Ground-state bootstrap of coupled anharmonic modes

On the whole of ℝ², with ħ = 1, H = ½(p_x² + p_y²) + V and
  V = 2x² + 0.5x⁴ + 0.5y² + x²y².
Bound the ground energy E₀ on both sides.

Bounds, including derived ones, are rounded outwards (lower ones down, upper ones up). Widths, growth factors and percentages come from the printed numbers, and keep two significant digits.

The ground state is invariant under y → −y and x → −x. The partial derivatives of V are
  V_x = 2x³ + 2xy² + 4x
  V_y = 2x²y + y
Stationarity, ⟨[H, O]⟩ = 0, gives
  O = xp_x: ⟨p_x²⟩ = 2⟨x⁴⟩ + 2⟨x²y²⟩ + 4⟨x²⟩
  O = yp_y: ⟨p_y²⟩ = 2⟨x²y²⟩ + ⟨y²⟩
So E₀ = ⟨ε⟩, with ε = 1.5x⁴ + 3x²y² + 4x² + y².

Every state has ⟨O†O⟩ ≥ 0, and the ground state also has ⟨O†[H, O]⟩ ≥ 0, as O cannot lower its energy. For O = ∂_x + W, with a polynomial W, these are ⟨P⟩ ≥ 0 and ⟨N⟩ ≥ 0, where
  P = xV_x + W² − W_x, N = ½V_xx − 2WV_x + 0.5|∇W|², and likewise in the other variables.

From below:
  O = ∂_x + 2.1x: P₁ = 2x⁴ + 2x²y² + 8.41x² − 2.1
  O = ∂_y + y: P₂ = 2x²y² + 2y² − 1
  ε − 0.5P₁ − 0.5P₂ = 0.5x⁴ + x²y² − 0.205x² + 1.55
This equals 1.524 + x²y² + vᵀGv, where the positive pivots of G's Gaussian elimination show that it is a sum of squares:
  v = (x², 1), G = [0.5, −0.1025; −0.1025, 0.026], pivots ≈ 0.50, 0.0050
Hence E₀ ≥ 1.524.

From above:
  O = ∂_x + 2.6x: N₃ = −10.4x⁴ − 10.4x²y² − 17.8x² + y² + 5.38
  O = ∂_y + 1.3y: N₄ = −5.2x²y² + x² − 2.6y² + 1.345
  −ε − 0.22N₃ − 0.47N₄ = 0.788x⁴ + 1.732x²y² − 0.554x² + 0.002y² − 1.81575
This equals −1.92 + 0.002y² + 1.732x²y² + vᵀGv:
  v = (x², 1), G = [0.788, −0.277; −0.277, 0.10425], pivots ≈ 0.79, 0.0069
Hence E₀ ≤ 1.92.

From below:
  O = ∂_x + 2.11x + 0.286x³ + 0.354xy²: P₅ = 0.081796x⁶ + 0.202488x⁴y² + 0.125316x²y⁴ + 3.20692x⁴ + 3.49388x²y² + 7.5941x² − 0.354y² − 2.11
  O = ∂_x + 2.12x + 0.264x³ + 0.367xy²: N₆ = −1.056x⁶ − 2.524x⁴y² − 1.468x²y⁴ − 10.278368x⁴ − 10.855958x²y² + 0.0673445y⁴ − 12.28096x² + 1.77804y² + 4.2472
  O = ∂_y + 1.09y + 0.386x²y: P₇ = 0.148996x⁴y² + 2.84148x²y² − 0.386x² + 2.1881y² − 1.09
  O = ∂_y + 1.05y + 0.365x²y + 0.029y³: N₈ = −1.46x⁴y² − 0.116x²y⁴ + 0.0666125x⁴ − 4.631795x²y² − 0.0542155y⁴ + 1.38325x² − 2.00865y² + 1.05125
  ε − 0.624P₅ − 0.0491N₆ − 0.575P₇ − 0.0617N₈ = 0.000808896x⁶ + 0.001985188x⁴y² + 0.001038816x²y⁴ − 0.00056020245x⁴ + 0.0047771693x²y² + 0.0000384814y⁴ + 0.000880211x² − 0.000629559y² + 1.669990355
This equals 1.667 + 0.002x⁴y² + 0.005x²y² + Σ vᵀGv:
  v = (y², 1), G = [0.0000384814, −0.0003147795; −0.0003147795, 0.002990355], pivots ≈ 3.8×10⁻⁵, 4.2×10⁻⁴
  v = (xy², x³, x), G = [0.001038816, −0.000007406, −0.00011141535; −0.000007406, 0.000808896, −0.000280101225; −0.00011141535, −0.000280101225, 0.000880211], pivots ≈ 0.0010, 8.1×10⁻⁴, 7.7×10⁻⁴
Hence E₀ ≥ 1.667.

Give weight 1 to x and y and weight 2 to each momentum. Both conditions, for all O up to a total weight, and stationarity, for products of two such O, form a semidefinite program in the moments. Its least and greatest ⟨H⟩ bound E₀, and its duals are checked exactly. The width between the bounds is relative to the zero-point energy, E₀ − min V ≈ 1.67.

constraints | free moments | lower | upper | width | seconds
⟨V⟩ with position moments only | 5 | 0 | none | — | 0.06
weight 2, without ⟨O†[H, O]⟩ ≥ 0 | 5 | 1.529 | none | — | 0.07
weight 2 (8 operators) | 5 | 1.529 | 1.91 | 0.23 | 0.1
weight 3 (16 operators) | 10 | 1.67180 | 1.6781 | 0.0038 | 0.2
weight 4 (30 operators) | 16 | 1.6721676 | 1.672190 | 1.3×10⁻⁵ | 0.2
weight 5 (50 operators) | 25 | 1.67216885 | 1.67216887 | 1.2×10⁻⁸ | 0.5

Trial states give E₀ ≤ 1.6756 (Hartree product) and E₀ ≤ 1.67216886 (44 oscillator states a variable). The bootstrap's upper bound passes the first at weight 4.

With constraints left out at weight 3, each bound's distance from the opposite end of the best interval, [1.67216885, 1.67216886], grows by the factor in brackets:

restriction | lower | upper
momenta appear in no product | 1.6705 (×4.5) | 1.83 (×27)
no O above weight 2 mixes variables | 1.578 (×260) | 1.82 (×25)
⟨O†[H, O]⟩ ≥ 0 only to weight 2, stationarity kept | 1.529 (×390) | 1.91 (×40)
⟨O†O⟩ only to weight 2 | 1.55 (×330) | 1.82 (×25)
no O of weight 3 acts on y | 1.578 (×260) | 1.82 (×25)

The same constraints bound other means. The further columns are uncertified.

mean of | certified at weight 3 | a loose optimum at weight 2, without ⟨O†[H, O]⟩ ≥ 0 | Hartree product state
x² | [0.2030, 0.2052] | 0.24 | 0.20
y² | [0.4222, 0.4279] | 0.50 | 0.42
x²y² | [0.0800, 0.0850] | 0 within 10⁻⁴ | 0.086
x⁴ | [0.1221, 0.1264] | 0.056 | 0.12
p_x² | [1.2256, 1.2317] | 1.06 | 1.23

The variance of x is at least 0.203, so the dipole sum rule makes its polarizability at least 4 × 0.203² ≥ 0.164. A Gaussian with variances 0.2 and 0.42 gives E₀ ≤ 1.67662, above the best upper bound by 0.27% of the zero-point energy. The harmonic approximation min V + ½Σω, with min V ≈ 0 and ω ≈ 1, 2, gives 1.5, which is provably too low.